The magnetization curve of a spin-(½, 1, ½) Heisenberg strip with three sites, one triangle and one square per cell

Each cell n ∈ ℤ has spins aₙ, bₙ and cₙ of lengths ½, 1 and ½ (ħ = 1), and

H = H₀ − h Sᶻ_total, with H₀ = Σₙ [−aₙ·bₙ − bₙ·cₙ + aₙ·cₙ + cₙ·aₙ₊₁ + cₙ·aₙ₊₂].

Bound M, the ground state's Sᶻ per cell, for h ≥ 0.

Bounds on energies, M and h are rounded outwards (lower ones down, upper ones up). Widths come from the printed bounds.

Let e(h) be the ground-state energy per cell. At h = 1.4, the translates of

K = −a₂·b₂ − b₂·c₂ + a₂·c₂ + 0.5 c₁·a₂ + 0.5 c₂·a₃ + c₁·a₃ − 0.25 aᶻ₂ − 1.15 aᶻ₃ − 1.4 bᶻ₂ − 1.25 cᶻ₁ − 0.15 cᶻ₂

add up to H. The lowest sectors of K begin at −1.803 for total Sᶻ = 0 (14 states), −3.043 for 1 (11), −3.3532 for 2 (5) and −3.05 for 3 (1). So e(1.4) ≥ −3.354.

Below, L ≤ e comes in the same way from clusters of up to ten spins, with optimized weights. These are separate certificates, which are not printed, and L(1.4) = −3.234 improves on the bound from K. A matrix-product state with ⟨H₀⟩ ≤ ε and magnetization m (both rounded safely) gives e ≤ U = ε − hm, rounded up. Reversing all spins shows that M ≥ 0 for h > 0. A ground state at h is a trial state at h′, so (h′ − h)M ≤ U(h) − L(h′), and the best h′ on each side gives the last column. A cluster certificate proves M = 2 for h > 2.001.

h | ε | m | U | L | proved M
0 | −1.4184 | 0.0027 | −1.4184 | −1.498 | within ±1.01
0.2 | −1.3309 | 1.1054 | −1.5519 | −1.62 | 0.26 to 1.35
0.4 | −1.3007 | 1.2061 | −1.7831 | −1.843 | 0.81 to 1.43
0.6 | −1.2542 | 1.2996 | −2.0339 | −2.089 | 1.03 to 1.49
0.8 | −1.1954 | 1.3837 | −2.3023 | −2.357 | 1.14 to 1.56
1 | −1.1251 | 1.462 | −2.5871 | −2.639 | 1.24 to 1.62
1.2 | −1.0426 | 1.537 | −2.887 | −2.926 | 1.33 to 1.70
1.4 | −0.9456 | 1.6116 | −3.2018 | −3.234 | 1.40 to 1.75
1.6 | −0.8277 | 1.6901 | −3.5318 | −3.565 | 1.51 to 1.80
1.8 | −0.6688 | 1.7833 | −3.8787 | −3.908 | 1.61 to 1.86
2 | −0.24999 | 2 | −4.24999 | −4.25001 | 1.71 to 2
2.2 | −0.25 | 2 | −4.65 | −4.65 | 2

The trial magnetization rises at every step of this grid until it saturates.

At h = 1, the rows 0.6 and 1.4 give (−2.089 + 2.5871)/0.4 ≤ M ≤ (−2.5871 + 3.234)/0.4. That interval depends on the cluster (a run of sites in the order a₁, b₁, c₁, a₂, …) as follows. The row c₁…a₃ beats the −3.354 of K on the same cluster, because K has simple weights in place of the optimal ones.

best of up to three clusters of each length, by the sum of both L | L(0.6) | L(1.4) | M(1) | width, as a part of saturation | time
c₁…a₃ | −2.244 | −3.35001 | 0.85 to 1.91 | 53% | 0.07 s
b₁…a₃ | −2.244 | −3.35001 | 0.85 to 1.91 | 53% | 0.2 s
a₁…a₃ | −2.152 | −3.293 | 1.08 to 1.77 | 35% | 0.2 s
c₁…a₄ | −2.115 | −3.25001 | 1.18 to 1.66 | 24% | 0.2 s
b₁…a₄ | −2.115 | −3.25001 | 1.18 to 1.66 | 24% | 1 s
first table (up to 10 spins) | −2.089 | −3.234 | 1.24 to 1.62 | 19% | 2 s

The rounded table can't prove an exactly flat plateau, but it limits how wide one can be. A state of magnetization M has ⟨H₀⟩ ≥ L + hM for every row of the first table. To be a ground state it must lie at or below every trial energy, which is possible only between the fields listed here for chosen values of M.

M | ⟨H₀⟩ ≥ | lowest h | highest h
0 | −1.498 | 0 | (−1.3309 + 1.498)/1.1054 ≤ 0.16
1 | −1.42 | 0 | (−1.2542 + 1.42)/(1.2996 − 1) ≤ 0.56